Power iteration with two-sided bounds for the transverse-field Ising model on the complete bipartite graph of 2 + 3 sites

The bonds ⟨ij⟩ are 1–3, 1–4, 1–5, 2–3, 2–4, 2–5. With Pauli matrices, H = Σ J ZᵢZⱼ − Σ h Xᵢ. Enclose the lowest eigenvalue E₀ for
  (a) J = −1; h = 2
  (b) J = −1; h = 4
  (c) J = 1; h = 3
  (d) J = 1; h = 4 on sites 1, 2 and 3 elsewhere

Bounds are rounded outwards (lower ones down, upper ones up). Percentages come from the rounded numbers as printed.

(a) No off-diagonal element is positive, so by Perron–Frobenius some ground state is nonnegative and has every symmetry. Up to the site permutations (3 4 5), (1 2) and (3 4), and flipping all spins, the amplitudes (with their weights) are ψ₁ on ↑↑↑↑↑ (2), ψ₂ on ↓↑↑↑↑ (4), ψ₃ on ↑↑↓↑↑ (6), ψ₄ on ↓↓↑↑↑ (2), ψ₅ on ↓↑↓↑↑ (12), ψ₆ on ↑↑↓↓↑ (6). The weight w counts the configurations that share an amplitude. H is symmetric for the squared norm Σ wψ², and ⟨H⟩ = Σ wψ(Hψ)/Σ wψ². On the amplitudes, H acts as
  (Hψ)₁ = −6ψ₁ − 4ψ₂ − 6ψ₃
  (Hψ)₂ = −2ψ₁ − 2ψ₄ − 6ψ₅
  (Hψ)₃ = −2ψ₁ − 2ψ₃ − 4ψ₅ − 4ψ₆
  (Hψ)₄ = −4ψ₂ + 6ψ₄ − 6ψ₆
  (Hψ)₅ = −2ψ₂ − 2ψ₃ − 4ψ₅ − 2ψ₆
  (Hψ)₆ = −4ψ₃ − 2ψ₄ − 4ψ₅ + 2ψ₆

For any positive ψ, E₀ lies between the least and the greatest ratio Hψ/ψ (Collatz–Wielandt), taken entry by entry. A well-chosen constant minus H amplifies the ground state. Apply 2 − H repeatedly, removing common factors. Each row gives valid bounds, rounded outwards, with the first entry that sets each, and the best are kept:
ψ | Hψ | least ratio | greatest ratio
(1, 1, 1, 1, 1, 1) | (−16, −10, −12, −4, −10, −8) | −16.0000 (ψ₁) | −4.0000 (ψ₄)
(9, 6, 7, 3, 6, 5) | (−120, −60, −76, −36, −60, −48) | −13.3334 (ψ₁) | −9.6000 (ψ₆)
(69, 36, 45, 21, 36, 29) | (−828, −396, −488, −192, −364, −308) | −12.0000 (ψ₁) | −9.1428 (ψ₄)
(483, 234, 289, 117, 218, 183) | (−5568, −2508, −3148, −1332, −2284, −1896) | −11.5280 (ψ₁) | −10.3606 (ψ₆)
The last ψ has ⟨H⟩ = −21553248/1985328 ≤ −10.8562.

Hence −11.5280 ≤ E₀ ≤ −10.8562, a gap of 14% of the trial energy's depth below the best unsymmetrized configuration (at −6). Numerically (uncertified) E₀ ≈ −10.8888, so the lower bound has 95% of the slack.

(b) Now
  (Hψ)₁ = −6ψ₁ − 8ψ₂ − 12ψ₃
  (Hψ)₂ = −4ψ₁ − 4ψ₄ − 12ψ₅
  (Hψ)₃ = −4ψ₁ − 2ψ₃ − 8ψ₅ − 8ψ₆
  (Hψ)₄ = −8ψ₂ + 6ψ₄ − 12ψ₆
  (Hψ)₅ = −4ψ₂ − 4ψ₃ − 8ψ₅ − 4ψ₆
  (Hψ)₆ = −8ψ₃ − 4ψ₄ − 8ψ₅ + 2ψ₆

Apply 1 − H repeatedly:
ψ | Hψ | least ratio | greatest ratio
(1, 1, 1, 1, 1, 1) | (−26, −20, −22, −14, −20, −18) | −26.0000 (ψ₁) | −14.0000 (ψ₄)
(27, 21, 23, 15, 21, 19) | (−606, −420, −474, −306, −420, −374) | −22.4445 (ψ₁) | −19.6842 (ψ₆)
(633, 441, 497, 321, 441, 393) | (−13290, −9108, −10198, −6318, −8852, −8002) | −20.9953 (ψ₁) | −19.6822 (ψ₄)
The last ψ has ⟨H⟩ = −133071744/6527904 ≤ −20.3850.

Hence −20.9953 ≤ E₀ ≤ −20.3850, a gap of 4.2% of the trial energy's depth below the best unsymmetrized configuration (at −6). Numerically E₀ ≈ −20.3927, so the lower bound has 99% of the slack.

(c) Now
  (Hψ)₁ = 6ψ₁ − 6ψ₂ − 9ψ₃
  (Hψ)₂ = −3ψ₁ − 3ψ₄ − 9ψ₅
  (Hψ)₃ = −3ψ₁ + 2ψ₃ − 6ψ₅ − 6ψ₆
  (Hψ)₄ = −6ψ₂ − 6ψ₄ − 9ψ₆
  (Hψ)₅ = −3ψ₂ − 3ψ₃ − 6ψ₅ − 3ψ₆
  (Hψ)₆ = −6ψ₃ − 3ψ₄ − 6ψ₅ − 2ψ₆

Apply 2 − H repeatedly:
ψ | Hψ | least ratio | greatest ratio
(1, 1, 1, 1, 1, 1) | (−9, −15, −13, −21, −15, −17) | −21.0000 (ψ₄) | −9.0000 (ψ₁)
(11, 17, 15, 23, 17, 19) | (−171, −255, −219, −411, −255, −299) | −17.8696 (ψ₄) | −14.6000 (ψ₃)
(193, 289, 249, 457, 289, 337) | (−2817, −4551, −3837, −7509, −4359, −5273) | −16.4311 (ψ₄) | −14.5958 (ψ₁)
The last ψ has ⟨H⟩ = −44723040/2881952 ≤ −15.5183.

Hence −16.4311 ≤ E₀ ≤ −15.5183, a gap of 9.6% of the trial energy's depth below the best unsymmetrized configuration (at −6). Numerically E₀ ≈ −15.5420, so the lower bound has 97% of the slack.

(d) Now
  (Hψ)₁ = 6ψ₁ − 8ψ₂ − 9ψ₃
  (Hψ)₂ = −4ψ₁ − 4ψ₄ − 9ψ₅
  (Hψ)₃ = −3ψ₁ + 2ψ₃ − 8ψ₅ − 6ψ₆
  (Hψ)₄ = −8ψ₂ − 6ψ₄ − 9ψ₆
  (Hψ)₅ = −3ψ₂ − 4ψ₃ − 6ψ₅ − 4ψ₆
  (Hψ)₆ = −6ψ₃ − 3ψ₄ − 8ψ₅ − 2ψ₆

Apply 2 − H repeatedly:
ψ | Hψ | least ratio | greatest ratio
(1, 1, 1, 1, 1, 1) | (−11, −17, −15, −23, −17, −19) | −23.0000 (ψ₄) | −11.0000 (ψ₁)
(13, 19, 17, 25, 19, 21) | (−227, −323, −283, −491, −323, −371) | −19.6400 (ψ₄) | −16.6470 (ψ₃)
(253, 361, 317, 541, 361, 413) | (−4223, −6425, −5491, −9851, −6169, −7239) | −18.2089 (ψ₄) | −16.6916 (ψ₁)
The last ψ has ⟨H⟩ = −77179552/4424864 ≤ −17.4422.

Hence −18.2089 ≤ E₀ ≤ −17.4422, a gap of 6.7% of the trial energy's depth below the best unsymmetrized configuration (at −6). Numerically E₀ ≈ −17.4565, so the lower bound has 98% of the slack.